7 repelling beads joined by 8 springs

Classical beads a to g move in a plane. Each of the springs ab, ac, ad, bc, bd, be, bg, ef has the energy r²/2, and each of the 21 pairs of beads adds 1/r, r being their distance. Springs can cross. Enclose the lowest energy E₀.

Bounds are rounded outwards (lower ones down, upper ones up), the best c down, and energies in other dimensions up. Unless stated otherwise, gaps come from the printed bounds.

For any w > 0, 1/r ≥ m(w) − wr²/2 with m = (3/2)w^(1/3), and equality at w = 1/r³. Giving each pair a weight w leaves Σ m(w) plus a quadratic form in the positions, with the matrix Ω = L − L(w), where L is the springs' graph Laplacian and L(w) that of the weights. So Ω ⪰ 0 proves E₀ ≥ Σ m(w).

Equal weights. The degrees are 3, 5, 2, 2, 2, 1, 1, and det(λ − L) = λ(λ − 1)(λ − 2)(λ − 4)(λ³ − 9λ² + 19λ − 7). Its lowest nonzero root, 0.46593, must cover the eigenvalue 7w of L(w), so w = 0.06656 (rounded down) and E₀ ≥ 12.76.

Paths. There are 8, 9, 4 pairs at graph distances D = 1, 2, 3. Try w = c/D³. By Cauchy–Schwarz a pair's r² is at most D times the sum of r² along a shortest path, so it loads each spring there by c/D², shared equally among such paths. The loads, divided by c, are
be: 1 + 5/4 + 4/9 = 2.6944
bg: 1 + 4/4 + 1/9 = 2.1111
bc bd: 1 + (5/2)/4 + 1/9 = 1.7361
ef: 1 + 1/4 + 4/9 = 1.6944
ab: 1 + 2/4 + 1/9 = 1.6111
ac ad: 1 + (1/2)/4 = 1.125
Loads up to 1 keep Ω ⪰ 0, so c ≈ 0.3711. The unrounded c gives m ≈ 1.0780, 0.5390, 0.3593 and E₀ ≥ 14.91. Testing Ω directly allows c = 0.4954, for 16.41.

Free weights. E is convex in the Gram matrix of the beads, so its minimum in 6 dimensions is easy to find, and its unrounded distances give the best w, here rounded down.
pairs | D | r | w | m | r in 2D
ab | 1 | 1.143 | 0.669 | 1.3119 | 1.16
ac ad | 1 | 1.008 | 0.977 | 1.4884 | 0.97–0.98
bc bd | 1 | 1.239 | 0.525 | 1.2101 | 1.25–1.27
be | 1 | 1.525 | 0.282 | 0.9837 | 1.54
bg | 1 | 1.332 | 0.423 | 1.1260 | 1.33
ef | 1 | 1.178 | 0.611 | 1.2728 | 1.18
ae | 2 | 2.490 | 0.0647 | 0.6022 | 2.56
ag | 2 | 2.188 | 0.0954 | 0.6854 | 2.27
bf | 2 | 2.703 | 0.0506 | 0.5548 | 2.72
cd | 2 | 1.894 | 0.147 | 0.7916 | 1.85
ce de | 2 | 2.383 | 0.0738 | 0.6292 | 2.06–2.81
cg dg | 2 | 2.117 | 0.105 | 0.7077 | 1.75–2.58
eg | 2 | 2.166 | 0.0983 | 0.6923 | 1.96
af | 3 | 3.629 | 0.0209 | 0.4132 | 3.72
cf df | 3 | 3.474 | 0.0238 | 0.4315 | 3.09–3.99
fg | 3 | 3.182 | 0.031 | 0.4712 | 2.94
Ω has the diagonal 0.196, 2.525, 0.148, 0.148, 0.796, 0.239, 0.142, and exact elimination finds only the positive pivots 0.196, 1.97, 0.01, 0.003, 0.02, 0.0003. So E₀ ≥ 17.83. Weights of 14 digits (<0.01 s) give 17.84, and with the best of 150 descents in 2D,
17.84 ≤ E₀ ≤ 17.97.

Relative to the upper bound, the gap is 29% with equal weights, 17% with paths, 8.7% with the best c and 0.72% with free weights. The relaxed optimum spans 3 dimensions (numerically), with Σx² = 10.7, 2.68, 1.79 along its principal axes. The trial has Σx² = 11.7, 3.74. Of the gap, from unrounded values, 1.4% is the quadratic form Ω, and the tangents lose 98.6%, led by the rows of cg (45.9%), ce (26.2%) and cf (12.3%). The best energies found in 1D (20.29) and in 3D (17.85) obey the same bound.